Ground-space overlaps and the gap of a qutrit chain with a matrix-product ground state

On an infinite chain with the states |0⟩, |1⟩, |2⟩, Ω has amplitudes ⋯A(s₁)A(s₂)⋯, where
A(0) = [[1,−1], [1,2]]
A(1) = [[0,2], [2,1]]
A(2) = [[2,−1], [−2,2]]
In H = Σhᵢ, each h projects 2 adjacent sites on the kernel of their density matrix in Ω. Bound the bulk gap Δ.

All bounds are rounded outwards (lower ones down, upper ones up). Percentages come from the printed bounds.

The entries of A(s₁)A(s₂) give the 2-site states that occur in Ω:
(1,1): −2|01⟩ + 4|02⟩ + 2|10⟩ + 4|11⟩ − 4|12⟩ + |20⟩ − 2|21⟩ + 6|22⟩
(1,2): −3|00⟩ + |01⟩ − 3|02⟩ + 4|10⟩ + 2|11⟩ + 4|12⟩ − 4|20⟩ + 3|21⟩ − 4|22⟩
(2,1): 3|00⟩ + 4|01⟩ − 2|02⟩ + 3|10⟩ + 2|11⟩ + 2|12⟩ + 4|21⟩ − 8|22⟩
(2,2): 3|00⟩ + 4|01⟩ + 3|02⟩ + 5|11⟩ + 6|20⟩ − 2|21⟩ + 6|22⟩
They span 4 of 9 dimensions. Products of length 2 span all 2×2 matrices and 3 sites have exactly 4 zero-energy states. So on any longer stretch those differ only by their end indices, and Ω is the infinite chain's only one.

Lower bounds. Let εₘ be the least nonzero level of m consecutive terms with open ends. Terms more than 1 apart commute, so their products are ≥ 0, and ‖h‖ ≤ 1. Squaring the block and adding its translates, as Knabe did, then gives Δ ≥ (mεₘ − 1)/(m − 1), which no length below makes positive. A semidefinite program also finds a γ for which H² − γH splits into positive m-term pieces and positive distant products, so Δ ≥ γ.
m | largest matrix | εₘ ≥ | unknowns in the program | γ | seconds
2 | 27 | 0.3558 | 15 | fails (≈ −0.051) | 0.02
3 | 81 | 0.1709 | 276 | 0.00117 | 0.1
4 | 243 | 0.1021 | 3003 | 0.0247 | 9
5 | 729 | 0.0725 | – | not run | 0.4

The transfer map E(X) = ΣA(s)XA(s)ᵀ is [[5,−3,−3,6], [−3,6,5,−2], [−3,5,6,−2], [9,0,0,9]] on X₁₁,X₁₂,X₂₁,X₂₂. From (x + 1)(x − 1)(x − 9)(x − 17) = 0 its top eigenvalue is λ = 17, with left eigenvector L = [[2,−1], [−1,2]] and right R = [[8,−7], [−7,9]]. The next in modulus is 9, so the correlation length is 1.57.

Inner products of n-site ground states are entries of Eⁿ:
E²: [[97,−48,−48,96], [−66,70,69,−58], [−66,69,70,−58], [126,−27,−27,135]]
E³: [[1637,−819,−819,1638], [−1269,963,962,−1196], [−1269,962,963,−1196], [2007,−675,−675,2079]]
E⁴: [[27841,−13920,−13920,27840], [−22884,14395,14394,−22228], [−22884,14394,14395,−22228], [32796,−13446,−13446,33453]]
They fix δ = ‖G_XY G_YZ − G_XYZ‖, where G projects on the zero-energy states of adjacent stretches X, Y, Z. Following Fannes, Nachtergaele and Werner, cover the chain by blocks XY of m terms, s = |X| = |Z| sites apart. Each is at least εₘ(1 − G), and those projectors add up to an operator with gap at least 1 − 2δ. Averaging over the s placements gives Δ ≥ (s/m)εₘ(1 − 2δ):
2+1+2 sites: δ ≤ 0.801, no bound
2+2+2 sites: δ ≤ 0.632, no bound
3+2+3 sites: δ ≤ 0.625, no bound
3+3+3 sites: δ ≤ 0.437, Δ ≥ (3/5)·0.0725·0.126 ≥ 0.00548
Nachtergaele's martingale method instead sorts an excitation by the leftmost site Z at which it leaves the ground space. If YZ has n sites and m terms, X is infinite and δ√n < 1, then Δ ≥ εₘ(1 − δ√n)²/m:
∞+2+1 sites: δ ≤ 0.424, δ√3 ≤ 0.735, Δ ≥ 0.3558·0.265²/2 ≥ 0.0124
∞+3+1 sites: δ ≤ 0.273, δ√4 ≤ 0.546, Δ ≥ 0.1709·0.454²/3 ≥ 0.0117
∞+4+1 sites: δ ≤ 0.172, δ√5 ≤ 0.385, Δ ≥ 0.1021·0.615²/4 ≥ 0.00965
∞+5+1 sites: δ ≤ 0.105, δ√6 ≤ 0.258, Δ ≥ 0.0725·0.742²/5 ≥ 0.00798

One site has density matrix [[128,−102,245], [−102,118,−235], [245,−235,570]]/816. A single mode Σₓe^(ikx)(Oₓ − ⟨O⟩)Ω is orthogonal to Ω, so Δ is at most its energy f/S, where f and S are the Fourier sums over all x of ⟨O₀†HOₓ⟩ and of the connected Cₓ = ⟨O₀†Oₓ⟩. Cₓ and S come from unrounded values:
O | ⟨O⟩ | C₀, C₁, C₂ | f | k | S | Δ ≤
|0⟩⟨0| | 8/51 | 344/2601, −67/10404, 0.000854 | 0.149 − 0.0193 cos k | 0 | 0.122 | 1.07
|0⟩⟨1| | −1/8 | 421/3264, −0.00517, 0.00203 | 0.140 − 0.0130 cos k | 0 | 551/4352 | 1.01
|0⟩⟨2| | 245/816 | 0.608, 0.0230, 0.00272 | 0.604 + 0.000340 cos k | 0 | 0.662 | 0.913
|1⟩⟨0| | −1/8 | 461/3264, −0.00517, 0.00203 | 0.200 − 0.0146 cos k | 0 | 0.139 | 1.34
|1⟩⟨1| | 59/408 | 0.124, 0.00547, 0.00110 | 0.197 + 0.00886 cos k | 0 | 0.140 | 1.48
|1⟩⟨2| | −235/816 | 0.616, 0.00717, 0.00435 | 0.974 − 0.0226 cos k | 0 | 0.650 | 1.47
|2⟩⟨0| | 245/816 | 0.0667, 0.0230, 0.00272 | 0.07261 + 0.03165 cos k | 0 | 0.1201 | 0.869
|2⟩⟨1| | −235/816 | 0.0617, 0.00717, 0.00435 | 0.07072 + 0.001135 cos k | 0 | 0.09575 | 0.751
|2⟩⟨2| | 95/136 | 0.211, −0.00467, 0.00613 | 0.2357 − 0.01522 cos k | 0 | 0.2253 | 0.979
Optimizing a plane wave of one tensor that replaces the A's on 1, 2, 3, 4, 5 sites (8, 24, 72, 216, 648 parameters, 2 s) gives Δ ≤ 0.130, 0.122, 0.118, 0.115, 0.113 at k = 0.

So 0.0247 ≤ Δ ≤ 0.113, a width of 78% of the upper bound. Overlapping blocks reach 4.8% of the upper bound, and the martingale method 11%.